Is there a gap in a qutrit chain with the moves 01 ↔ 22, 02 ↔ 20 and 12 ↔ 21?

Each site of an infinite chain has the states |0⟩, |1⟩, |2⟩, and H = Σhᵢ, where hᵢ acts on 2 consecutive sites as 3P₁ + P₂ + 3P₃ + 2P₄, with orthogonal projectors on
P₁: |01⟩ − 2|22⟩
P₂: 2|02⟩ − |20⟩
P₃: |12⟩ − |21⟩
P₄: |10⟩
Bound Δ, the infimum of the positive spectrum over all finite defects and domain walls between zero-energy states.

Lower bounds on the levels εₘ are rounded down.

The moves conserve the count 2N(1) + N(2). Up to period 3, the repeating patterns on which no term acts are 0 and 1.

On 3 sites, h₁+h₂ splits the strings on which it acts into connected classes:
001 010 022 202 220: [[3,0,−6,0,0], [0,13,0,0,−6], [−6,0,16,−2,0], [0,0,−2,5,−2], [0,−6,0,−2,13]]/5, characteristic polynomial 625x⁵ − 6250x⁴ + 21400x³ − 28950x² + 13911x − 1152, eigenvalues 0.103, 0.818, 1.53, 3.71, …
002 020 200: [[4,−2,0], [−2,5,−2], [0,−2,1]]/5, eigenvalues 0, 3/5, 7/5
011 101 122 212 221: [[6,0,0,0,−12], [0,26,−12,0,0], [0,−12,39,−15,0], [0,0,−15,30,−15], [−12,0,0,−15,39]]/10, characteristic polynomial 100x⁵ − 1400x⁴ + 6735x³ − 12960x² + 8613x − 648, eigenvalues 0.0858, 1.20, 2.40, 4.46, …
012 021 201 222: [[21,−15,0,−12], [−15,23,−4,0], [0,−4,8,−12], [−12,0,−12,48]]/10, characteristic polynomial 250x⁴ − 2500x³ + 7005x² − 4860x + 108, eigenvalues 0.0230, 0.999, 3.34, 5.64
100 (and 1 more with this spectrum): 2
102 120 210: [[28,−4,0], [−4,17,−15], [0,−15,35]]/10, characteristic polynomial 10x³ − 80x² + 181x − 98, eigenvalues 0.790, 2.84, 4.37
112 121 211: [[3,−3,0], [−3,6,−3], [0,−3,3]]/2, eigenvalues 0, 3/2, 9/2

Lower bounds. Let εₘ be the least nonzero level of m consecutive terms with open ends. Terms more than 1 apart commute, so their products are ≥ 0, and ‖h‖ ≤ 3. Squaring the block and adding its translates, as Knabe did, then gives Δ ≥ (mεₘ − 3)/(m − 1), which no length below makes positive. A semidefinite program also looks for a γ for which H² − γH splits into positive m-term pieces and positive distant products, so Δ ≥ γ.
m | largest matrix | εₘ ≥ | in the class of | unknowns in the program | γ | seconds
2 | 5 | 0.0229 | 012 | 4 | fails (≈ −2.7) | 0.03
3 | 12 | 0.0599 | 0112 | 54 | fails (≈ −0.046) | 0.06
4 | 30 | 0.0722 | 01112 | 371 | none | 0.2
5 | 76 | 0.0791 | 011112 | – | not run | 0.06
6 | 196 | 0.0834 | 0111112 | – | not run | 0.3

Upper bounds. H maps a finite defect in such patterns only to other shapes and positions of it, and any positive level among these is at least Δ (z is the Bloch phase per step, tried at ±1). A search of hundreds of defects for low levels gave these examples:
- …000 2 000… only hops, in steps of 1. On it 5H = 5 − 2z − 2z⁻¹. At z = 1 this is 1/5.
- …111 2 111… only hops, in steps of 1. On it 2H = 6 − 3z − 3z⁻¹. Its rank is 0 at z = 1 but 1 at z = −1. So a band rises continuously from zero, as about 1.5 times the squared change in wave number.

Hence Δ = 0, and no block of any length could give a positive bound.